Weighted clusters for the compass–Heisenberg model on the simple cubic lattice, J = −0.1

Spins 1/2 with Pauli matrices σ = (X, Y, Z) sit on the infinite simple cubic lattice. Its 3D cell has one site (A), and A(1,0,0) is A shifted by (1,0,0) cells. Each cell's three bonds are equivalent, with K = 1: x-bond A–A(1,0,0); y-bond A–A(0,1,0); z-bond A–A(0,0,1).
H = Σ K σᵞᵢσᵞⱼ + J Σ σᵢ·σⱼ counts each bond once, with J = −0.1. Here γ is the bond's own axis. Bound the ground-state energy per site, e.

Bounds are rounded outwards (lower ones down, upper ones up), and a tiny safety margin can shift even round values. Unless stated otherwise, gaps and percentages come from the printed numbers.

Let k be the mean of ⟨σᵞσᵞ⟩ over the bonds and c that of ⟨σ·σ⟩ over the bonds. Then e = 3k − 0.3 c. A symmetry that permutes the bonds' axes permutes X, Y and Z with them, by a rotation that includes time reversal if the permutation is odd. One bond is diagonal in Bell states, with levels −0.7, −1.1, 0.9, 0.9. Term by term, e ≥ −3 × 1.1 = −3.3000.

Any state bounds e from above. These repeat a unit along the given cell vectors, perhaps with commuting or disjoint gates on top, so that interval arithmetic can evaluate them on the infinite lattice.
optimized unit | repeated by | e ≤
two unentangled spins | (1,0,0) (0,1,0) (0,0,2) | −1.1 + 10⁻⁶
two spins with 6 commuting gates exp(−iθSᶻSᶻ), one a bond, in local axes | (1,0,0) (0,1,0) (0,0,2) | −1.3243
one 16-site cluster | (2,−2,0) (1,1,2) (1,1,−2) | −1.2554
one 12-site cluster joined by three 4-site gates | (2,0,−2) (1,0,2) (0,2,0) | −1.3066

For Anderson's cluster bound, spread one cell's total couplings, 3 for k and −0.3 for c, over the matching terms in a cluster, to make an operator W. Averaged over its symmetry copies, ⟨W⟩ = e in the ground state, so e ≥ λ for its lowest eigenvalue λ. The weights can be tuned, and other terms added with weights that cancel over equivalent places, since neither changes that average. These are six of 33 clusters tried with tuned weights, each the best trade-off of bound and simplicity in its size range, except III, picked as a weaker contrast:
I, A with four of its six neighbours: A, A(0,1,0), A(0,−1,0), A(0,0,1), A(0,0,−1)
II, A with its six neighbours: A, A(1,0,0), A(−1,0,0), A(0,1,0), A(0,−1,0), A(0,0,1), A(0,0,−1)
III, a hexagon with two of its 20 neighbours: A, A(1,0,0), A(1,1,0), A(1,1,1), A(0,1,1), A(0,0,1), A(0,1,0), A(1,0,1)
IV, A with its six neighbours and two further sites: A, A(−1,0,0), A(1,0,0), A(−2,0,0), A(2,0,0), A(0,1,0), A(0,−1,0), A(0,0,1), A(0,0,−1)
V, A with its six neighbours and four further sites: A, A(−1,0,0), A(1,0,0), A(0,1,0), A(0,−1,0), A(0,0,1), A(0,0,−1), A(−1,1,0), A(−1,−1,0), A(−1,0,1), A(−1,0,−1)
VI, A with five of its six neighbours and eight further sites: A, A(−1,0,0), A(0,1,0), A(0,−1,0), A(0,0,1), A(0,0,−1), A(−1,1,0), A(−1,−1,0), A(−1,0,1), A(−1,0,−1), A(0,1,1), A(0,1,−1), A(0,−1,1), A(0,−1,−1)

The table has certified lower bounds on e, with the number of free weights in brackets. The gap is from a row's best bound to the best trial state's energy, relative to that energy's magnitude, 1.3243.
cluster | sites | bonds | equal weights | tuned weights | added pair terms | added four-site terms | gap | seconds
I | 5 | 4 | −2.0117 | none free | −1.9508 (2) | none free | 47% | <0.1
II | 7 | 6 | −1.6717 | none free | none free | none free | 26% | 0.2
III | 8 | 12 | −1.8069 | none free | none free | none free | 36% | 0.4
IV | 9 | 8 | −1.9729 | −1.6637 (4) | −1.5199 (15) | −1.5163 (81) | 14% | 9
V | 11 | 14 | −1.8011 | −1.5833 (8) | −1.4991 (37) | not run | 13% | 12
VI | 14 | 21 | −1.6738 | −1.5698 (8) | −1.5322 (44) | not run | 16% | 57
On V, tuned weights close 46% of the gap from −1.8011 and added pair terms 18%. The 7 sites of II beat the 8 of III by 0.1352.

Number the sites of VI from 1 to 14. Each row's terms share its weight evenly.
for | terms | equal weight | mean in a ground state of that W | tuned weight
k | 1–2 | 1/7 | −0.296 | 0.49
k | 1–3, 1–4, 1–5, 1–6 | 4/7 | −0.463 | 1.05
k | 2–7, 2–8, 2–9, 2–10 | 4/7 | −0.588 | 0.7
k | 3–7, 4–8, 5–9, 6–10 | 4/7 | −0.432 | 0.35
k | 3–11, 3–12, 4–13, 4–14, 5–11, 5–13, 6–12, 6–14 | 8/7 | −0.617 | 0.41
c | 1–2 | −1/70 | 0.672 | −0.04
c | 1–3, 1–4, 1–5, 1–6 | −2/35 | 0.230 | −0.11
c | 2–7, 2–8, 2–9, 2–10 | −2/35 | 0.055 | −0.13
c | 3–7, 4–8, 5–9, 6–10 | −2/35 | 0.731 | 0.02
c | 3–11, 3–12, 4–13, 4–14, 5–11, 5–13, 6–12, 6–14 | −4/35 | 0.095 | −0.04
Equal weights let k be −0.617 on 3–11 but −0.296 on the equivalent 1–2. Tuning gives these two terms the weights 0.051 and 0.49, and both means become −0.497 in a mixture of the tuned W's lowest states. With these rounded weights, interval Cholesky factorization proves W ≥ −1.5702, so e ≥ −1.5702. The table's −1.5698 comes from a separate certificate, with the weights tuned to seven decimals.

That optimum still tells apart operators that the lattice makes equivalent. Added terms equalize the sets (a), (b) and (c) in turn, each the best of up to four tried, using 21 of the 36 further free weights.
set | added terms | mean just before its turn | weight
(a) | Y₁Y₂, Z₁Z₂ | 0.382 | −0.011
(a) | X₁X₃, X₁X₅, X₁X₄, X₁X₆ | 0.362 | −0.546
(a) | Y₁Y₅, Y₁Y₆, Z₁Z₃, Z₁Z₄ | 0.401 | 0.115
(a) | X₂X₇, X₂X₉, X₂X₈, X₂X₁₀ | 0.419 | 0.168
(a) | Y₂Y₉, Y₂Y₁₀, Z₂Z₇, Z₂Z₈ | 0.344 | 0.154
(a) | Y₃Y₇, Y₄Y₈, Z₅Z₉, Z₆Z₁₀ | 0.433 | 0.144
(a) | Y₅Y₉, Y₆Y₁₀, Z₃Z₇, Z₄Z₈ | 0.330 | −0.079
(a) | X₃X₁₁, X₄X₁₃, X₅X₁₁, X₆X₁₂, X₃X₁₂, X₅X₁₃, X₄X₁₄, X₆X₁₄ | 0.308 | −0.239
(a) | Y₃Y₁₁, Y₄Y₁₃, Y₃Y₁₂, Y₄Y₁₄, Z₅Z₁₁, Z₆Z₁₂, Z₅Z₁₃, Z₆Z₁₄ | 0.455 | 0.294
(b) | X₁X₇, X₁X₈, X₁X₉, X₁X₁₀ | −0.256 | −0.068
(b) | Y₁Y₇, Y₁Y₈, Z₁Z₉, Z₁Z₁₀ | −0.235 | 0.207
(b) | Y₁Y₁₁, Y₁Y₁₂, Y₁Y₁₃, Y₁Y₁₄, Z₁Z₁₁, Z₁Z₁₂, Z₁Z₁₃, Z₁Z₁₄ | −0.237 | 0.363
(b) | X₂X₃, X₂X₄, X₂X₅, X₂X₆ | −0.279 | −0.28
(b) | Y₂Y₃, Y₂Y₄, Z₂Z₅, Z₂Z₆ | −0.248 | 0.028
(b) | Y₄Y₅, Y₄Y₆, Y₃Y₅, Y₃Y₆, Z₄Z₅, Z₄Z₆, Z₃Z₅, Z₃Z₆ | −0.271 | −0.043
(b) | Y₈Y₉, Y₈Y₁₀, Y₇Y₉, Y₇Y₁₀, Z₈Z₉, Z₈Z₁₀, Z₇Z₉, Z₇Z₁₀ | −0.292 | −0.038
(b) | X₇X₁₁, X₇X₁₂, X₈X₁₃, X₈X₁₄, X₉X₁₁, X₉X₁₃, X₁₀X₁₂, X₁₀X₁₄ | −0.303 | −0.104
(b) | Y₉Y₁₁, Y₉Y₁₃, Y₁₀Y₁₂, Y₁₀Y₁₄, Z₇Z₁₁, Z₇Z₁₂, Z₈Z₁₃, Z₈Z₁₄ | −0.270 | −0.065
(c) | Y₁Y₉, Y₁Y₁₀, Z₁Z₇, Z₁Z₈ | 0.164 | −0.102
(c) | X₁X₁₁, X₁X₁₂, X₁X₁₃, X₁X₁₄ | 0.172 | −0.017
(c) | Y₂Y₅, Y₂Y₆, Z₂Z₃, Z₂Z₄ | 0.210 | −0.007
(c) | X₄X₅, X₄X₆, X₃X₅, X₃X₆ | 0.246 | 0.098
(c) | X₈X₉, X₈X₁₀, X₇X₉, X₇X₁₀ | 0.277 | −0.006
(c) | Y₇Y₁₁, Y₇Y₁₂, Y₈Y₁₃, Y₈Y₁₄, Z₉Z₁₁, Z₉Z₁₃, Z₁₀Z₁₂, Z₁₀Z₁₄ | 0.302 | 0.034
The ten earlier weights are now 0.56, 1.493, 0.303, 0.263, 0.381, 0.007, −0.102, −0.195, 0, −0.01. With this rounding, W ≥ −1.5409, so e ≥ −1.5409, a gain of 0.0293. With unrounded weights, the three steps bring 37%, 39% and 24% of the gain. The table's −1.5322 comes from a separate certificate, with all 44 free weights tuned to seven decimals.

The best lower bound is the table's entry for V with added pair terms, whose certificate isn't printed. So −1.4991 ≤ e ≤ −1.3243, which is 0.2243 to 0.3991 below the unentangled state's −1.1. Diagonalizing 16 sites with periods (2,−1,2) (1,2,0) (1,−1,−2) gives an uncertified −1.4006.
uncertified mean | optimum of cluster V | best trial state | difference × coefficient in e
k | −0.4709 | −0.4079 | 0.1890
c | 0.2878 | 0.3359 | −0.0144
The last column adds up to 0.1746, which differs from cluster V's gap of 0.1748 owing to rounding.

Retuning cluster V, without added terms, at other values of J gives these bounds, beside its uncertified means:
J | e ≥ | k | c
−0.7 | −2.2942 | −0.39 | 0.53
−0.5 | −2.0001 | −0.44 | 0.44
−0.3 | −1.7591 | −0.48 | 0.36
0.1 | −1.8902 | −0.51 | −1.17
0.3 | −2.6347 | −0.49 | −1.28
0.7 | −4.2001 | −0.48 | −1.32
Used as a trial state at another J, the original ground state has energy e + (3c)(J + 0.1), which can't be below that row's bound. Since e ≤ −1.3243, J = 0.1 gives c ≥ (−1.8902 + 1.3243)/0.6 ≥ −0.944 and J = −0.7 gives c ≤ (−2.2942 + 1.3243)/(−1.8) ≤ 0.539.